The saturation field of a spin-½ Heisenberg strip with two sites and two triangles per cell

Each cell n ∈ ℤ has spins aₙ and bₙ of length ½ (ħ = 1), and

H = H₀ − h Sᶻ_total, with H₀ = Σₙ [aₙ·bₙ + bₙ·aₙ₊₂ + aₙ·aₙ₊₁ + aₙ·aₙ₊₂].

Bracket h_sat, the least h at which the polarized state is a ground state.

Upper bounds are rounded up.

The polarized state has ⟨H₀⟩ = 1 per cell. A magnon (one spin lowered by a step) of momentum k costs an eigenvalue of h + T, where the Hermitian matrix T has

T_aa = −3 + cos k + cos 2k, T_bb = −1, T_ab = 0.5 (1 + e^(−2ik)).

With u = cos k, det(h + T) = h² + 2u²h + uh − 5h − 3u² − u + 4. This is h(h − 2) at k = 0 and h² − 4h + 2 at k = π. Over all k, the largest root in h occurs at k ≈ 0.596π. Below it a magnon lowers the energy, so h_sat ≥ h₁ = (45 + √457)/16 ≈ 4.148597.

For each spin let ν = ½ − Sᶻ and β = S⁺. Then, summing the quadratic form over sites, H = const + β†(h + T)β + V, with

V = Σₙ [ν(aₙ)ν(bₙ) + ν(bₙ)ν(aₙ₊₂) + ν(aₙ)ν(aₙ₊₁) + ν(aₙ)ν(aₙ₊₂)].

Every part is nonnegative at h₁, so h_sat = h₁ exactly.

For comparison, H is the sum of the translates of

K = (1/2) (a₁·b₁ + a₂·b₂ + a₁·a₂ + a₂·a₃) + b₁·a₃ + a₁·a₃ − h[(1/3) (aᶻ₁ + aᶻ₂ + aᶻ₃) + (1/2) (bᶻ₁ + bᶻ₂)],

whose polarized state lies below all its states with 1, 2, 3 and 4 magnons beyond h ≈ 5.0521, 3.139, 1.913 and 1.050 respectively (no larger number needs more than the highest of these), so h_sat ≤ 5.053. Adding to K the best terms that cancel between translates gives 4.14860.

With coupling g on aₙ·aₙ₊₂, the cluster b₁…b₄ confirms each h₁ as h_sat to 0.00001:

g | h₁ | reached at
−1 | 2 + √2 ≈ 3.4142 | k = π
0.25 | 2 + √2 ≈ 3.4142 | k = π
0.5 | (21 + √41)/8 ≈ 3.4254 | k ≈ 0.824π
1.5 | (77 + √2041)/24 ≈ 5.0907 | k ≈ 0.558π
2 | (117 + √5945)/32 ≈ 6.0657 | k ≈ 0.542π
3 | 8.0427 | k ≈ 0.527π